A Schur complement for atoms coupled to cavities on the complete bipartite graph of 2 + 4 sites

The bonds ⟨ij⟩ are 1–3, 1–4, 1–5, 1–6, 2–3, 2–4, 2–5, 2–6. N bosonic excitations hop by −Σ t(bᵢ†bⱼ + bⱼ†bᵢ). On sites 3, 4, 5 and 6 a two-level atom holds at most one, at energy δ, and elsewhere a cavity holds any number, at energy 0. Enclose the lowest eigenvalue E₀ for
  (a) N = 2; t = 2; δ = −1
  (b) N = 2; t = 2; δ = −3
  (c) N = 2; t = 3; δ = −4
  (d) N = 2; t = 1; δ = −4

Bounds, including intermediate ones, are rounded outwards (lower ones down, upper ones up). Percentages come from the rounded numbers as printed.

(a) Use the symmetric wavefunction ψ of the N positions, labelled by the sites' occupations. A hop from a site with n bosons then carries a factor n. No off-diagonal element is positive, so by Perron–Frobenius some ground state is nonnegative and has every symmetry. Up to the site permutations (3 4 5 6), (1 2) and (3 4), the amplitudes (with their weights) are ψ₁ on 200000 (2), ψ₂ on 110000 (2), ψ₃ on 101000 (16), ψ₄ on 001100 (12). The weight w counts the configurations that share an amplitude, times N!/Π nᵢ!. H is symmetric for the squared norm Σ wψ², and ⟨H⟩ = Σ wψ(Hψ)/Σ wψ². On the amplitudes, H acts as
  (Hψ)₁ = −16ψ₃
  (Hψ)₂ = −16ψ₃
  (Hψ)₃ = −2ψ₁ − 2ψ₂ − ψ₃ − 6ψ₄
  (Hψ)₄ = −8ψ₃ − 2ψ₄

Single out ψ₄, which has the lowest diagonal entry. Call its index a, and write Hₐₖ for the coefficient of ψₖ in (Hψ)ₐ. The block Q of the other amplitudes has no positive off-diagonal element. So for any positive vector u, it exceeds the diagonal matrix of the ratios dₖ = (Qu)ₖ/uₖ by a sum of squares. Eliminating those amplitudes then proves H ≥ E, if E is below every dₖ and Σₖ HₐₖHₖₐ/(dₖ − E) ≤ Hₐₐ − E. With u = (25, 25, 18) the ratios are −288/25, −288/25, −59/9, and E = −11.58 passes:
  48/(−59/9 + 11.58) ≤ 9.5533 ≤ −2 + 11.58 = 9.58.

For an upper bound, ψ = (7, 7, 5, 4) has Hψ = (−80, −80, −57, −48) and ⟨H⟩ = (−1120 − 1120 − 4560 − 2304)/(98 + 98 + 400 + 192) = −2276/197 ≤ −11.5532. Second-order perturbation theory, Hₐₐ − Σₖ HₐₖHₖₐ/(Hₖₖ − Hₐₐ), gives −2 − 48 = −50, provably too low.

Hence −11.58 ≤ E₀ ≤ −11.5532, a gap of 0.28% of the trial energy's depth below the best unsymmetrized configuration (at −2). Numerically (uncertified) E₀ ≈ −11.5586, so the lower bound has 80% of the slack.

(b) Now
  (Hψ)₁ = −16ψ₃
  (Hψ)₂ = −16ψ₃
  (Hψ)₃ = −2ψ₁ − 2ψ₂ − 3ψ₃ − 6ψ₄
  (Hψ)₄ = −8ψ₃ − 6ψ₄

Single out ψ₄. With u = (5, 5, 4) the ratios are −64/5, −64/5, −8, and E = −14 passes:
  48/(−8 + 14) ≤ 8.0000 ≤ −6 + 14 = 8.

For an upper bound, ψ = (6, 6, 5, 5) has Hψ = (−80, −80, −69, −70) and ⟨H⟩ = (−960 − 960 − 5520 − 4200)/(72 + 72 + 400 + 300) = −2910/211 ≤ −13.7914. Second-order perturbation theory gives −6 − 16 = −22, provably too low.

Hence −14 ≤ E₀ ≤ −13.7914, a gap of 2.7% of the trial energy's depth below the best unsymmetrized configuration (at −6). Numerically E₀ ≈ −13.7960, so the lower bound has 98% of the slack.

(c) Now
  (Hψ)₁ = −24ψ₃
  (Hψ)₂ = −24ψ₃
  (Hψ)₃ = −3ψ₁ − 3ψ₂ − 4ψ₃ − 9ψ₄
  (Hψ)₄ = −12ψ₃ − 8ψ₄

Single out ψ₄. With u = (6, 6, 5) the ratios are −20, −20, −56/5, and E = −20.12 passes:
  108/(−56/5 + 20.12) ≤ 12.1077 ≤ −8 + 20.12 = 12.12.

For an upper bound, ψ = (5, 5, 4, 4) has Hψ = (−96, −96, −82, −80) and ⟨H⟩ = (−960 − 960 − 5248 − 3840)/(50 + 50 + 256 + 192) = −2752/137 ≤ −20.0875. Second-order perturbation theory gives −8 − 27 = −35, provably too low.

Hence −20.12 ≤ E₀ ≤ −20.0875, a gap of 0.27% of the trial energy's depth below the best unsymmetrized configuration (at −8). Numerically E₀ ≈ −20.0951, so the lower bound has 77% of the slack.

(d) Now
  (Hψ)₁ = −8ψ₃
  (Hψ)₂ = −8ψ₃
  (Hψ)₃ = −ψ₁ − ψ₂ − 4ψ₃ − 3ψ₄
  (Hψ)₄ = −4ψ₃ − 8ψ₄

Single out ψ₄. With u = (1, …, 1) the ratios are −8, −8, −6, and E = −10.61 passes:
  12/(−6 + 10.61) ≤ 2.6031 ≤ −8 + 10.61 = 2.61.

With u = (4, 4, 5) the ratios are −10, −10, −28/5, and E = −10.47 passes:
  12/(−28/5 + 10.47) ≤ 2.4641 ≤ −8 + 10.47 = 2.47.

For an upper bound, ψ = (4, 4, 5, 8) has Hψ = (−40, −40, −52, −84) and ⟨H⟩ = (−320 − 320 − 4160 − 8064)/(32 + 32 + 400 + 768) = −804/77 ≤ −10.4415. Second-order perturbation theory gives −8 − 3 = −11, provably too low.

Hence −10.47 ≤ E₀ ≤ −10.4415, a gap of 1.2% of the trial energy's depth below the best unsymmetrized configuration (at −8). Numerically E₀ ≈ −10.4434, so the lower bound has 93% of the slack.